Band bottom of a rhombohedral array of antidots with space group R3̄m

A particle in the infinite continuum has H = −∇²/(4π²) + V. The cell is spanned by two unit vectors 120° apart and a perpendicular one of length 2, with extra translations (2/3, 1/3, 1/3) and (1/3, 2/3, 2/3). With centres in fractional coordinates, V = 1.5 in balls of radius 0.2 centred at (0, 0, 4/15) and (0, 0, 11/15); and V = 0 elsewhere. Bound its least energy E₀.

Bounds are rounded outwards (lower ones down, upper ones up), and each term in a sum's upper bound is rounded up. Percentage widths come from the printed numbers.

The balls fill f = 6×(4π/3)×0.2³/(2×√3/2) ≈ 0.116083 of the cell. So ⟨V⟩ ≈ 0.17412, its variance is σ² ≈ 0.23087, and 0 ≤ E₀ ≤ 0.1742. Wave vectors are listed in the reciprocal basis, so exp(2πi G·r) is periodic for integers G = (h, j, l) with j + l − h divisible by 3, and |G|² = (4/3)[h² + hj + j² + 0.1875l²]. The ground state is periodic, and every wave but the constant has kinetic energy t = |G|² ≥ 19/12. Temple's bound is ⟨V⟩ − σ²/(19/12 − ⟨V⟩) ≥ 0.010. Capping all those t at 19/12 lowers H to 19/12 + V minus 19/12 times the projector on the constant. So E is a lower bound if 19/12 + V − E is positive, with harmonic mean at least 19/12. At E = 0.0921 that mean is 1/(0.116083/(19/12 + 1.4079) + 0.883917/(19/12 − 0.0921)) ≈ 1.58341.

The Fourier coefficients are V(G) = V f F S, where F = 3(sin x − x cos x)/x³ at x = 2π|G| × radius, and S is the mean of exp(−2πi G·r) over the centres. Let w sum |V(G)|² over a set of equivalent G, so that by Parseval the w total σ². Off the constant, H ≥ t, so by the Schur complement any E below 19/12 with Σ w/(t − E) ≤ ⟨V⟩ − E is a lower bound. Try E = 0.1091, with F and w calculated from unrounded values:

G | count | t | x | F | S | w | w/(t − 0.1091) ≤
(1, 0, 1) | 6 | 19/12 | 1.58 | 0.771 | −0.105 | 0.00118 | 0.00081
(0, 0, 3) | 2 | 2.25 | 1.88 | 0.687 | 0.309 | 0.00273 | 0.00128
(0, 1, 2) | 6 | 7/3 | 1.92 | 0.677 | −0.978 | 0.079738 | 0.03585
(1, 1, 0) | 6 | 4 | 2.51 | 0.495 | 1 | 0.04463 | 0.01148
(1, 0, 4) | 6 | 16/3 | 2.90 | 0.375 | 0.914 | 0.02137 | 0.00410
(0, 2, 1) | 6 | 67/12 | 2.97 | 0.355 | −0.105 | 0.000250 | 0.00005
(1, 1, 3) | 12 | 6.25 | 3.14 | 0.304 | 0.309 | 0.00321 | 0.00053
(2, 0, 2) | 6 | 19/3 | 3.16 | 0.298 | −0.978 | 0.01545 | 0.00249

The remaining 0.0623, or 27% of σ², has t ≥ 91/12 and adds at most 0.00834. The total, 0.06493, is under ⟨V⟩ − E ≥ 0.06502, so E₀ ≥ 0.1091, which beats 0.0921.

Now keep all waves below t = Λ, and write [g] for a function's matrix in them. Schur's bound subtracts ([V²] − [V]²)/(Λ − E) from [V]. Capping the kinetic energy at Λ replaces [V] by [1/(Λ + V − E)]⁻¹ − Λ + E, since a positive g is at least [1/g]⁻¹. Either way, E is a lower bound if t plus that matrix has no eigenvalue below E.

waves | Λ | Ritz (upper) | Schur | capped | width/(⟨V⟩ − E₀) | time
1 | 19/12 | 0.175 | 0.025 | 0.092 | 192% | 4 ms
15 | 4 | 0.143 | 0.116 | 0.121 | 51% | 5 ms
51 | 91/12 | 0.1321 | 0.1262 | 0.1268 | 12% | 10 ms
155 | 16 | 0.1317 | 0.1291 | 0.1293 | 5.6% | 41 ms
391 | 30.25 | 0.13101 | 0.13020 | 0.13022 | 1.8% | 0.3 s
999 | 667/12 | 0.13091 | 0.13055 | 0.13055 | 0.83% | 2.9 s

So 0.13055 ≤ E₀ ≤ 0.13091. The table's percentages take ⟨V⟩ − E₀ as 0.04321. From 155 waves on, the width falls about as Λ^−1.5. The Ritz state has kinetic energy 0.033, and 6.5% of its weight in the balls, which fill 12%.

Second-order perturbation theory has Σw/t ≈ 0.00075 + 0.00121 + 0.03417 + 0.01116 + 0.00401 + 0.00004 + 0.00051 + 0.00244, plus at most 0.00822. Its energy, in [0.1116, 0.1199], is provably too low.

At other strengths:

V scaled by | ⟨V⟩ | capped, one wave | E₀ from 391 waves
−1 | −0.1741 | −0.4851 | [−0.2521, −0.2504]
0.25 | 0.0435 | 0.0358 | [0.04020, 0.04027]
1 | 0.1741 | 0.0921 | [0.13022, 0.13101]
4 | 0.6965 | 0.1483 | [0.2939, 0.3002]